Which solvable potential comes closest to a power plus a logarithm?

In the continuum in three dimensions, H = −∇² + V(r) (ħ = 1, mass ½), with V(r) = √r + 15 ln r. With n radial nodes, bound the levels (n = 0, ℓ = 0), (n = 0, ℓ = 1), (n = 0, ℓ = 2) and (n = 2, ℓ = 0) by pointwise comparison with solvable potentials. Errors, in brackets, are relative to the kinetic energy.

Bounds are rounded outwards (lower ones down, upper ones up). Errors and the gap come from the printed numbers.

Let U be V plus the centrifugal term. If U − W ≥ c everywhere, min–max puts each level above c plus W's level, and U − W ≤ c puts it below. Each c is proved in interval arithmetic, for rounded parameters. Only some of the forms tried are listed. On each side the last is the best, leaving aside any that barely improves on a simpler one. Errors are measured from the middle of the node count's interval.

For n = 0, ℓ = 0, U = √r + 15 ln r, and a validated node count gives −3.957 < E < −3.956, with a kinetic energy near 7.67.
- The Coulomb form, W = s(s − 1)/r² − b/r, has the level −b²/(2n + 2s)². With s = 1 and b = 5.52: W = −5.52/r and U − W ≥ 0.608, tightest at r ≈ 0.36. Adding −(5.52/2)² ≈ −7.618 gives E ≥ −7.01 (40%).
- The Pöschl–Teller form, W = α²s(s − 1)/sinh²(αr) − α²b(b + 1) sech²(αr), has the level −α²(b − s − 2n)² if b > s + 2n. With α = 2.2, s = 0.88 and b = 1.87: W = −0.511104/sinh²(2.2r) − 25.975796 sech²(2.2r) and U − W ≥ −0.26, tightest at r ≈ 0.14 and 0.60. Adding −(2.2·0.99)² ≈ −4.744 gives E ≥ −5.01 (14%).
- From below, the search found no gain from moving s away from 1 in the Coulomb form.
- The oscillator form, W = s(s − 1)/r² + b²r², has the level b(4n + 2s + 1). With s = 1 and b = 5.08: W = 25.8064r² and U − W ≤ −16.031, tightest at r ≈ 0.55. Adding 5.08·3 ≈ 15.240 gives E ≤ −0.79 (41%).
- The trigonometric Rosen–Morse form, W = s(s − 1)α²/sin²(αr) − bα cot(αr), has the level −b²/(2n + 2s)² + α²(n + s)² inside a wall at π/α. With α = 1.9, s = 1.26 and b = 6.17: W = 1.182636/sin²(1.9r) − 11.723 cot(1.9r) and U − W ≤ −2.878, tightest at r ≈ 0.18 and 0.68. Adding 2.394² − (6.17/2.52)² ≈ −0.263 gives E ≤ −3.14 (11%).
- From above, the search found no gain from moving s away from 1 in the oscillator form.
The gap is 24%. This is how far the two best curves lie from U:
r | 0.12 | 0.25 | 0.47 | 0.75 | 1.1
probability inside r | 2% | 14% | 50% | 85% | 98%
Pöschl–Teller, below | 0.21 | 0.96 | 0.31 | 0.46 | 3.56
trigonometric Rosen–Morse, above | 1.21 | 0.28 | 0.27 | 0.06 | 2.91

For n = 0, ℓ = 1, U = √r + 15 ln r + 2/r², and a validated node count gives 5.220 < E < 5.221, with a kinetic energy near 7.73.
- Coulomb, with s = 2 and b = 11.1: W = 2/r² − 11.1/r and U − W ≥ 11.337, tightest at r ≈ 0.72. Adding −(11.1/4)² ≈ −7.701 gives E ≥ 3.63 (21%).
- Pöschl–Teller, with α = 1, s = 1.68 and b = 4.22: W = 1.1424/sinh²(r) − 22.0284 sech²(r) and U − W ≥ 11.401, tightest at r ≈ 0.45 and 1.1. Adding −(1·2.54)² ≈ −6.452 gives E ≥ 4.94 (3.6%).
- Oscillator, with s = 2 and b = 3.07: W = 2/r² + 9.4249r² and U − W ≤ −8.265, tightest at r ≈ 0.90. Adding 3.07·5 ≈ 15.350 gives E ≤ 7.09 (24%).
- Trigonometric Rosen–Morse, with α = 0.97, s = 2.45 and b = 12.9: W = 3.34254725/sin²(0.97r) − 12.513 cot(0.97r) and U − W ≤ 6.692, tightest at r ≈ 0.45 and 1.1. Adding 2.3765² − (12.9/4.9)² ≈ −1.283 gives E ≤ 5.41 (2.5%).

For n = 0, ℓ = 2, U = √r + 15 ln r + 6/r², and a validated node count gives 10.9820 < E < 10.9821, with a kinetic energy near 7.77.
- Coulomb, with s = 3 and b = 16.8: W = 6/r² − 16.8/r and U − W ≥ 17.749, tightest at r ≈ 1.1. Adding −(16.8/6)² ≈ −7.840 gives E ≥ 9.90 (14%).
- Pöschl–Teller, with α = 0.7, s = 2.57 and b = 6.1: W = 1.977101/sinh²(0.7r) − 21.2219 sech²(0.7r) and U − W ≥ 16.965, tightest at r ≈ 0.72 and 1.5. Adding −(0.7·3.53)² ≈ −6.106 gives E ≥ 10.85 (1.7%).
- Oscillator, with s = 3 and b = 2.23: W = 6/r² + 4.9729r² and U − W ≤ −3.304, tightest at r ≈ 1.3. Adding 2.23·7 ≈ 15.610 gives E ≤ 12.31 (17%).
- Trigonometric Rosen–Morse, with α = 0.65, s = 3.64 and b = 19.5: W = 4.060056/sin²(0.65r) − 12.675 cot(0.65r) and U − W ≤ 12.6417, tightest at r ≈ 1.5. Adding 2.366² − (19.5/7.28)² ≈ −1.5768 gives E ≤ 11.065 (1.1%).

For n = 2, ℓ = 0, U = √r + 15 ln r, and a validated node count gives 15.327 < E < 15.328, with a kinetic energy near 7.82.
- Coulomb, with s = 1 and b = 16.8: W = −16.8/r and U − W ≥ 17.749, tightest at r ≈ 1.1. Adding −(16.8/6)² ≈ −7.840 gives E ≥ 9.90 (69%).
- Pöschl–Teller, with α = 0.87, s = 0.77 and b = 6.51: W = −0.13404699/sinh²(0.87r) − 37.00491669 sech²(0.87r) and U − W ≥ 16.076, tightest at r ≈ 0.16 and 1.9. Adding −(0.87·1.74)² ≈ −2.292 gives E ≥ 13.78 (20%).
- Oscillator, with s = 1 and b = 1.42: W = 2.0164r² and U − W ≤ 3.749, tightest at r ≈ 2.0. Adding 1.42·11 ≈ 15.620 gives E ≤ 19.37 (52%).
- Trigonometric Rosen–Morse, with α = 0.75, s = 1.7 and b = 13: W = 0.669375/sin²(0.75r) − 9.75 cot(0.75r) and U − W ≤ 11.872, tightest at r ≈ 0.26 and 2.1. Adding 2.775² − (13/7.4)² ≈ 4.614 gives E ≤ 16.49 (15%).

By these comparisons, the step from (n = 0, ℓ = 2) up to (n = 2, ℓ = 0) is between 2.7 and 5.7, which proves their order.